A renormalized lower bound for a spin-½ chain with XXZ, YZY, YY and X terms

Each site n ∈ ℤ has a spin ½, with Pauli matrices Xₙ, Yₙ, Zₙ, and

H = Σₙ [−XₙXₙ₊₁Zₙ₊₂ + YₙZₙ₊₁Yₙ₊₂ − 0.75 YₙYₙ₊₁ + 0.25 Xₙ].

Bound the ground-state energy per site, e, by consistent marginals that a matrix-product tensor compresses.

Bounds are rounded outwards (lower ones down, upper ones up). Gaps come from the printed numbers.

Take the matrix-product state with A(↑) = [[8, 3], [−3, 1]] and A(↓) = [[−5, 6], [−6, −4]]. On the entries 11, 12, 22 of a symmetric M, its transfer map M → ΣAMAᵀ is [[89, −12, 45], [6, −17, −21], [45, 42, 17]], with leading eigenvalue 110.43. Contracting with the left and right fixed points [[0.681, 0.020], [0.020, 0.319]] and [[0.681, −0.020], [−0.020, 0.319]] (shown rounded) gives ⟨XₙXₙ₊₁Zₙ₊₂⟩ = 0.3428, ⟨YₙZₙ₊₁Yₙ₊₂⟩ = −0.2373, ⟨YₙYₙ₊₁⟩ = 0.6718 and ⟨Xₙ⟩ = −0.3885, so e ≤ −1.181. Bond dimension χ = 48 gives e ≤ −1.311. The best product state found has −0.977, which puts the correlation energy at about 0.334. Gaps to −1.311, in brackets below, are fractions of that.

Minimizing the energy over density matrices of a window whose left and right marginals agree gives e ≥ −1.877 on 3 sites (169%), −1.579 on 4 (80%), −1.420 on 5 (33%), −1.389 on 6 (23%) and −1.338 on 7 (8.1%), the last in 2 s.

Beyond six sites, keep only ω = (1⊗W⊗1)ρ(1⊗W⊗1)ᵀ, of side 4χ², where W sends the inner spins to the product of their matrices: ↑↑ → [[55, 27], [−27, −8]], ↑↓ → [[−58, 36], [9, −22]], ↓↑ → [[−58, −9], [−36, −22]], ↓↓ → [[−11, −54], [54, −20]], and so on. If R and L multiply in one more spin's matrix on the right and on the left, the next length's ω′ ⪰ 0 has tr_right ω′ = (1⊗R)ω(1⊗R)ᵀ and tr_left ω′ = (L⊗1)ω(L⊗1)ᵀ. The true state meets all these conditions whatever the tensor, so each entry below is a lower bound on e. A column ends when it stalls, closes the gap or grows costly.

sites | side of ρ | the tensor above | a χ = 3 tensor with energy −1.233 | a χ = 4 tensor with energy −1.263
8 | 256 | −1.356 (13%), 0.1 s | −1.339 (8.4%), 0.4 s | −1.335 (7.2%), 3 s
12 | 4096 | −1.353 (13%), 0.2 s | −1.334 (6.9%), 1 s | −1.328 (5.1%), 9 s
16 | 65536 | −1.352 (12%), 0.3 s | −1.332 (6.3%), 2 s | −1.326 (4.5%), 15 s
24 | 2²⁴ | −1.352 (12%), 0.5 s | −1.332 (6.3%), 3 s | −1.324 (3.9%), 30 s

Compression leaves a gap of 0.013 at best in this table, 2.1 times smaller than the 0.027 of seven full sites. A random χ = 2 tensor gives −1.379 (20%) on 12 sites. Altogether −1.324 ≤ e ≤ −1.311. The lower bound comes from the table's entry for 24 sites and χ = 4, and the upper from the state with χ = 48, by separate certificates that are not printed.

uncertified mean | optimum on 24 sites, χ = 4 | a trial state of large χ
XₙXₙ₊₁Zₙ₊₂ | 0.3185 | 0.2975
YₙZₙ₊₁Yₙ₊₂ | −0.5612 | −0.5616
YₙYₙ₊₁ | 0.5382 | 0.5492
Xₙ | −0.1626 | −0.1611